Free energy of a spin-1 Heisenberg cluster of seven sites

Quantum spins a, b, c, d, e, f, g of size 1 have H = ΣJ S·S′ = a·b + a·d + a·e + b·d + b·e + b·f + b·g + c·f. With ħ and Boltzmann's constant 1, bound F = −T ln Z at T = 1.

Bounds are rounded outwards (lower ones down, upper ones up), and the gaps between them come from the printed numbers.

There are 3⁷ = 2187 states. With X = S(S + 1) = 2, the means mₙ of Hⁿ over them are m₁ = 0, m₂ = ΣJ²XX′/3 = (8×2²)/3 = 32/3 and, with two triangles, abd and abe, m₃ = (2/3)ΣΠ(JX) − ΣJ³XX′/6 = (2/3)(2×8) − 32/6 = 16/3. Exact integer traces give the next ones as 2656/9, 8800/27, 311216/27, 52192/3.

Adding angular momenta, b·(a + d + e + f + g) ≥ −6, a·(d + e) ≥ −3 and c·f ≥ −2, so H ≥ −11. Parallel spins give the ceiling 8.

Z/2187 is the mean over the spectrum of φ(x) = exp(−x), whose derivatives alternate in sign. A Gauss, Radau or Lobatto rule replaces the spectrum by a few weighted nodes with the same first K moments. It fixes none, one or both of those two ends as nodes, and the others are the roots of an orthogonal polynomial. By Hermite's remainder it overestimates Z if it has a node at −11, and otherwise underestimates it.
K = 2: Radau gives (32/395) φ(−11) + (363/395) φ(32/33) ≈ 4851 + 0.3, so F ≥ −16.178.
   Radau gives (6/7) φ(−4/3) + (1/7) φ(8) ≈ 3.252 + 5×10⁻⁵, so F ≤ −8.869.
K = 3: Lobatto gives 0.0340523 φ(−11) + 0.8668 φ(−14/29) + (695/7011) φ(8) ≈ 2038.9 + 1.4 + 3×10⁻⁵, so F ≥ −15.312.
   Gauss, from the roots of 6x² − 3x − 64, gives 0.5382 φ((3 − √1545)/12) + 0.4618 φ((3 + √1545)/12) ≈ 11.09 + 0.01, so F ≤ −10.097.
K = 4: Radau, from the roots of 2085x² − 4359x − 19024, gives 0.011436 φ(−11) + 0.63625 φ(−2.151) + 0.35231 φ(4.242) ≈ 684.7 + 5.5 + 0.005, so F ≥ −14.228.
   Radau, from the roots of 111x² + 246x − 782, gives 0.35990 φ(−3.9844) + 0.5916 φ(1.768) + (201/4145) φ(8) ≈ 19.346 + 0.101 + 2×10⁻⁵, so F ≤ −10.657.
K = 5: Lobatto, from the roots of 29829x² + 21482x − 231690, gives 0.005088 φ(−11) + 0.4614 φ(−3.170) + 0.4954 φ(2.450) + 0.03813 φ(8) ≈ 304.6 + 11.0 + 0.04 + 1×10⁻⁵, so F ≥ −13.445.
   Gauss, from the roots of 1809x³ − 1230x² − 49434x + 3472, gives 0.21073 φ(−4.9356) + 0.6094 φ(0.07013) + 0.17985 φ(5.545) ≈ 29.32 + 0.57 + 0.0007, so F ≤ −11.087.
K = 6: Radau, from the roots of x³ − 2.57730x² − 23.3600x + 19.2313, gives 0.00214141 φ(−11) + 0.297983 φ(−4.1563) + 0.561185 φ(0.77675) + 0.138691 φ(5.9569) ≈ 128.2 + 19.0 + 0.3 + 0.0004, so F ≥ −12.685.
   Radau, from the roots of x³ + 2.8849x² − 19.426x − 23.195, gives 0.13097 φ(−5.6105) + 0.5477 φ(−1.085) + 0.2964 φ(3.811) + 0.02492 φ(8) ≈ 35.79 + 1.62 + 0.01 + 8×10⁻⁶, so F ≤ −11.312.

Twenty traces took 4 s. Gaps are relative to −T ln 2187 − F, which is 3.89 at the last row's midpoint, and some odd K are skipped.
K | F ≥ | F ≤ | gap
6 | −12.685 | −11.312 | 35%
7 | −12.176 | −11.453 | 19%
8 | −11.847 | −11.525 | 8.3%
9 | −11.685 | −11.558 | 3.3%
10 | −11.621 | −11.574 | 1.2%
12 | −11.5865 | −11.5820 | 0.12%
14 | −11.58316 | −11.58283 | 0.0085%
16 | −11.582914 | −11.582894 | 0.00051%
18 | −11.58289961 | −11.58289869 | 2.4×10⁻⁵%
For the lower bound at K = 6, the bond-by-bond floor −16 gives −15.207, and the floor −8.61 from a certified diagonalization gives −11.952.

The susceptibility has χT = tr M²e^(−H/T)/Z, with M = ΣSᶻ. The same rules bound that trace, on the spectrum weighted by M², and it is divided by the opposite bound on Z. The mean of M² over all states is ΣX/3 = 14/3, that of M²H is (2/9)ΣJXX′ = 64/9, and higher powers of H give 1760/27, 2240/9, 59200/27, 917536/81. With K = 12:
T | F ≥ | F ≤ | χT ≥ | χT ≤
4 | −32.017 | −32.016 | 3.339 | 3.340
2 | −17.697 | −17.696 | 2.645 | 2.646
1 | −11.587 | −11.582 | 1.92 | 1.95
1/2 | −9.87 | −9.44 | 0.53 | 3.93
1/4 | −10.35 | −8.65 | 0.0006 | no useful bound